Charge transfer with four strictly correlated electrons on 7 sites of a square lattice

A finite lattice model has four electrons, at most one per site. The sites are A (1,0), B (1,1), C (1,2), D (0,3), E (1,3), F (1,4), G (2,4):

    A
    B
    C
  D E
    F G

The gate-screened pair energy 200(1/r − 1/√(r² + 36)) is rounded to w = 167, 109, 68, 58, 37, 34, 22, 21 at squared distances r² = 1, 2, 4, 5, 9, 10, 16, 17. For 0 ≤ x ≤ 0.7 the mean occupations are ρ = A 0.2 + x, B 0.3 + x, C 0.7, D 0.4, E 0.9 − x, F 0.5, G 1 − x. A plan is a mixture of configurations (lists of occupied sites) with these means, and V(x) is the least mean repulsion of any plan.

The pair energies are
    B   C   D   E   F   G
A 167  68  34  37  22  21
B     167  58  68  37  34
C         109 167  68  58
D             167 109  58
E                 167 109
F                     167

Lower bounds. For a potential u on the sites, let c be the least of repulsion minus summed u over the 35 configurations. Averaging over a plan gives V(x) ≥ c + Σ u_i ρ_i(x), a line of slope u_A + u_B − u_E − u_G. Each u below is optimal at the stated x, and a configuration that attains c is in brackets.
1. At x = 0, u = (0, 143, 297, 188, 355, 276, 207) has c = 529 − 928 = −399 (ACEF) and Σuρ = 990.5 − 419x, so V ≥ 591.5 − 419x.
2. At x = 0.7, u = (119, 255, 231, 95, 159, 21, 0) has c = 603 − 700 = −97 (ABCD) and Σuρ = 453.6 + 215x, so V ≥ 356.6 + 215x.
3. Lines 1 and 2 cross at x ≈ 0.37, where u = (0, 138, 164, 60, 174, 107, 43) has c = 498 − 419 = 79 (ABEF) and Σuρ = 433.3 − 79x, so V ≥ 512.3 − 79x.
4. Lines 1 and 3 cross at x ≈ 0.23, where u = (0, 127, 258, 165, 284, 228, 159) has c = 410 − 651 = −241 (ACDF) and Σuρ = 813.3 − 316x, so V ≥ 572.3 − 316x.
5. Lines 2 and 3 cross at x ≈ 0.53, where u = (78, 214, 238, 95, 207, 62, 0) has c = 674 − 737 = −63 (ABCE) and Σuρ = 501.7 + 85x, so V ≥ 438.7 + 85x.
6. Lines 1 and 4 cross at x ≈ 0.19, where u = (0, 143, 290, 181, 341, 269, 200) has c = 529 − 900 = −371 (ACEF) and Σuρ = 959.7 − 398x, so V ≥ 588.7 − 398x.
7. Lines 3 and 4 cross at x ≈ 0.25, where u = (0, 138, 169, 65, 184, 117, 48) has c = 498 − 439 = 59 (ABEF) and Σuρ = 457.8 − 94x, so V ≥ 516.8 − 94x.
8. Lines 3 and 5 cross at x ≈ 0.45, where u = (0, 136, 160, 17, 129, 64, 2) has c = 529 − 360 = 169 (ABCF) and Σuρ = 309.7 + 5x, so V ≥ 478.7 + 5x.
9. Lines 2 and 5 cross at x ≈ 0.63, where u = (78, 214, 197, 95, 166, 62, 0) has c = 529 − 551 = −22 (ABCF) and Σuρ = 436.1 + 126x, so V ≥ 414.1 + 126x.
10. Lines 2 and 9 cross at x ≈ 0.65, where u = (85, 221, 197, 95, 159, 55, 0) has c = 529 − 558 = −29 (ABCF) and Σuρ = 429.8 + 147x, so V ≥ 400.8 + 147x.

Upper bounds. At both ends, and wherever the highest line changes, a plan attains it:
x = 0: 0.4 CEFG + 0.3 BDEG + 0.2 ACEG + 0.1 CDFG costs 0.4·736 + 0.3·494 + 0.2·460 + 0.1·569 = 591.5.
Lines 1 and 6, x = 2.8/21 = 2/15: 7/30 CDFG + 0.2 ACEG + 1/6 BDEG + 2/15 ACEF + 2/15 BCEG + 2/15 BEFG costs (7/30)·569 + 0.2·460 + (1/6)·494 + (2/15)·529 + (2/15)·603 + (2/15)·582 = 16069/30.
Lines 6 and 4, x = 16.4/82 = 0.2: 0.3 BDEG + 0.2 ACEF + 0.2 ACEG + 0.2 BCFG + 0.1 CDFG costs 0.3·494 + 0.2·529 + 0.2·460 + 0.2·531 + 0.1·569 = 509.1.
Lines 4 and 7, x = 55.5/222 = 0.25: 0.3 BDEG + 0.25 BCFG + 0.2 ACEG + 0.15 ACEF + 0.1 ACDF costs 0.3·494 + 0.25·531 + 0.2·460 + 0.15·529 + 0.1·410 = 493.3.
Lines 7 and 3, x = 4.5/15 = 0.3: 0.3 ACEG + 0.2 BCFG + 0.2 BDEG + 0.1 ABEF + 0.1 ACDF + 0.1 BCDF costs 0.3·460 + 0.2·531 + 0.2·494 + 0.1·498 + 0.1·410 + 0.1·548 = 488.6.
Lines 3 and 8, x = 33.6/84 = 0.4: 0.3 ABEF + 0.3 BCDG + 0.2 ACEG + 0.1 ACDF + 0.1 BCFG costs 0.3·498 + 0.3·484 + 0.2·460 + 0.1·410 + 0.1·531 = 480.7.
Lines 8 and 5, x = 40/80 = 0.5: 0.3 ABEF + 0.3 BCDG + 0.2 ABCF + 0.1 ACDG + 0.1 ACEG costs 0.3·498 + 0.3·484 + 0.2·529 + 0.1·348 + 0.1·460 = 481.2.
Lines 5 and 9, x = 24.6/41 = 0.6: 0.4 ABCF + 0.2 BCDG + 0.1 ABDE + 0.1 ABEF + 0.1 ABEG + 0.1 ACDG costs 0.4·529 + 0.2·484 + 0.1·531 + 0.1·498 + 0.1·436 + 0.1·348 = 489.7.
Lines 9 and 10, x = 13.3/21 = 19/30: 7/15 ABCF + 1/6 BCDG + 2/15 ABDE + 2/15 ABEG + 1/15 ACDG + 1/30 ABDF costs (7/15)·529 + (1/6)·484 + (2/15)·531 + (2/15)·436 + (1/15)·348 + (1/30)·427 = 493.9.
Lines 10 and 2, x = 44.2/68 = 0.65: 0.5 ABCF + 0.15 ABDE + 0.15 BCDG + 0.1 ABEG + 0.05 ABDG + 0.05 ACDG costs 0.5·529 + 0.15·531 + 0.15·484 + 0.1·436 + 0.05·372 + 0.05·348 = 496.35.
x = 0.7: 0.5 ABCF + 0.1 ABCD + 0.1 ABDE + 0.1 ABDG + 0.1 ABEG + 0.1 BCDG costs 0.5·529 + 0.1·603 + 0.1·531 + 0.1·372 + 0.1·436 + 0.1·484 = 507.1.
Mixing neighbouring plans attains it in between, so V is exact throughout. Its greatest sag below its end-to-end chord is 68.06, and relative to that the largest gap was 69% with 2 lines, 19% with 3 or 4, 6.0% with 5 to 7, 1.9% with 8 and 0.39% with 9.

At a kink two potentials are optimal, so their difference stops a combination of counts n from fluctuating:
x | slope | in every optimal plan
2/15 | −419 → −398 | n(AB) − n(E) = 0
0.2 | −398 → −316 | 41n(A) + 25n(BD) + 9n(C) − 16n(E) = 34, and also n(EFG) = 2
0.25 | −316 → −94 | 122n(B) + 111n(A) + 22n(C) + 11n(DE) = 144, and also n(AB) = 1
0.3 | −94 → −79 | n(AB) − n(EF) = 0
0.4 | −79 → 5 | 43n(A) + 41n(B) + 39n(C) + 2n(G) − 2n(E) = 82, and also n(ABC) = 2
0.5 | 5 → 85 | n(FG) = 1
0.6 | 85 → 126 | n(CE) = 1
19/30 | 126 → 147 | n(AB) − n(EF) = 1
0.65 | 147 → 215 | n(ABC) − n(F) = 2
For any bias b between −316 and −94, V(x) − bx is least at x = 0.25.